Bosons with frustrated hopping on the triangular lattice at fixed chemical potential: moment bootstrap

Each site of the infinite triangular lattice holds any number of bosons, n = b†b. A site has 6 neighbours.
H = Σ_⟨ij⟩ (b_i†b_j + h.c.) + 10 Σ n_i(n_i − 1) − 20 Σ n_i.
Bound e, the lowest energy per site over all particle numbers.

Bounds and proved ranges are rounded outwards (lower ends down, upper ends up). Gaps come from the rounded bounds.

For a first lower bound, dropping (b_i + b_j)†(b_i + b_j) ≥ 0 from every bond leaves 10n(n − 1) − 26n on each site. For n = 0, 1, 2, … this convex function starts 0, −26, −32, −18, 16, so e ≥ −32.

Trial states give the upper bounds −22.00 from a mean-field product with ⟨n⟩ = 1.56 and |⟨b⟩| = 0.92; −22.07 from a product of clusters of 3 sites.

The bootstrap works with the moments of a large periodic lattice's ground state, which stays a ground state when averaged over the space group, complex conjugation and the global phase. Let 1 be a neighbour of site 0, and average over the choices. Then
e = −20⟨n⟩ + 10⟨b†²b²⟩ + 6⟨b₀†b₁⟩.
Minimizing this under constraints that the ground state obeys gives a lower bound. For any operators O, the matrix ⟨O†O′⟩ is positive (positivity), and ⟨[H, O]⟩ = 0 (stationarity). As no O can lower the energy, the matrix G(O, O′) = ½⟨O†[H, O′] + O′†[H, O]⟩ is positive too (stability). For example,
G(b, b) = 20⟨n⟩ − 20⟨b†²b²⟩ − 6⟨b₀†b₁⟩
G(b†, b†) = −20 + 20⟨n⟩ + 20⟨b†²b²⟩ + 6⟨b₀†b₁⟩
G(n, n) = −6⟨b₀†b₁⟩
G(b², b²) = 20⟨b†²b²⟩ − 40⟨b†³b³⟩ − 12⟨b₀†²b₀b₁⟩
G(b†b², b†b²) = −40⟨b†³b³⟩ − 20⟨b†⁴b⁴⟩ − 12⟨b₀†²b₀b₁⟩ − 6⟨b₀†³b₀²b₁⟩
G(b†², b†²) = −40 + 160⟨n⟩ + 220⟨b†²b²⟩ + 40⟨b†³b³⟩ + 24⟨b₀†b₁⟩ + 12⟨b₀†²b₀b₁⟩
G(b, b†b²) = −20⟨b†³b³⟩ − 6⟨b₀†²b₀b₁⟩

The first rung is positivity for the operators 1, b₀², b₀³, and b, b† and n on site 0 and its 6 neighbours. Later rungs add stationarity and stability, which grow with the moments in use, and these groups of operators with their adjoints (not counting any that the first rung has):
hops (12 operators): b_i†b_j, n_j on bonds at site 0
far (24 operators): b within two steps
cubics (62 operators): b_i, n_i b_i, n_i b_j, b_i†b_j² on the hops' bonds
pairs (25 operators): b_i², b_i b_j there
quartics (37 operators): b_i†²b_i², b_i†²b_i b_j, n_i n_j there
integers: ⟨O†(n₀ − m)(n₀ − m − 1)O′⟩ is positive, for m = 0…3 and O of degree 2 or less
Each dual certificate is checked in interval arithmetic. Its residual is controlled by a priori bounds ⟨b†ᵏbᵏ⟩ ≤ 2.3, 3.0, 2.7, 1.5, … for k = 1, 2, …, which follow from G(bᵏ, bᵏ) ≥ 0.

Each row keeps the earlier constraints. Where there was a choice, the first column shows the gap that each candidate would leave, and the best was taken. Gaps to −22.07 are relative to the size of the best trial state's hopping energy, which is 2.61.
gap if added | added | moments | largest matrix | e ≥ | gap | seconds (other candidates excluded)
– | first rung | 9 | 8 | −27.23 | 198% | 0.03
– | stationarity and stability | 14 | 8 | −27.23 | 198% | 0.04
hops 97%, far 198%, cubics 126%, pairs 198%, quartics 129%, integers 151% | hops | 61 | 20 | −24.59 | 97% | 0.1
far 96%, cubics 85%, pairs 91%, quartics 54%, integers 97%* | quartics | 168 | 57 | −23.49 | 54% | 0.3
far 54%, cubics 49%, pairs 54%, integers 50% | cubics | 406 | 57 | −23.36 | 49% | 2
far 43%, pairs 49%, integers 45% | far | 527 | 57 | −23.20 | 43% | 2
pairs 43%, integers 39% | integers | 527 | 57 | −23.08 | 39% | 2
– | pairs | 527 | 57 | −23.08 | 39% | 3
The last rung has 51 stationarity equations. Its gap is 84% without stability, 50% without cubics, 49%* without quartics, 45% without far, 43% without hops, 43% without integers and still 39% without stationarity or without pairs. An asterisk means that the solver stalled short of the optimum, and the entry is the best that was certified with those constraints or some of them.

Some optimal moments of the first and last rungs follow. They are uncertified, and quantities at an optimum use their unrounded values. Extremizing a moment on the last rung, with the energy held below the best trial state's, proves a range for it. A dash marks a first-rung moment that isn't in e.
moment | first rung | last rung | proved range
⟨n⟩ | 1.65 | 1.63 | 1.27 to 1.93
⟨b†²b²⟩ | 1.07 | 1.30 | 0.56 to 1.91
⟨b₀†b₁⟩ | −0.83 | −0.57 | −0.63 to −0.35
⟨n₀n₁⟩ | – | 2.63 | 1.56 to 3.70
⟨b†³b³⟩ | – | 0.11 | 0.001 to 0.28
At the last optimum, G(b, b†b²)² ≤ G(b, b) G(b†b², b†b²) reads 1.69² ≤ 10.0 × 3.38. The density is strictly between 1 and 2, which excludes a Mott insulator of integer filling. In all, −23.08 ≤ e ≤ −22.07. Fitted to the last rung's moments, the operator A ≈ b₀ + 2.4n₀b₀ + 1.24 Σ_j b_j − 0.45n₀ Σ_j b_j + 0.55 Σ_j n_j b_j has ⟨A†A⟩ = 0.14 before rounding, against 1.6 for its first term alone, so its square is a nearly tight constraint.

With stationarity, stability, hops, quartics and cubics added, at other chemical potentials:
coefficient of Σ n | e ≥ | trial state's e | ⟨n⟩
−10 | −10.66 | −10.21 | 0.91 to 1.12
−15 | −15.98 | −15.30 | 0.95 to 1.55
−25 | −32.31 | −30.81 | 1.55 to 2.19
−30 | −42.09 | −40.68 | 1.76 to 2.42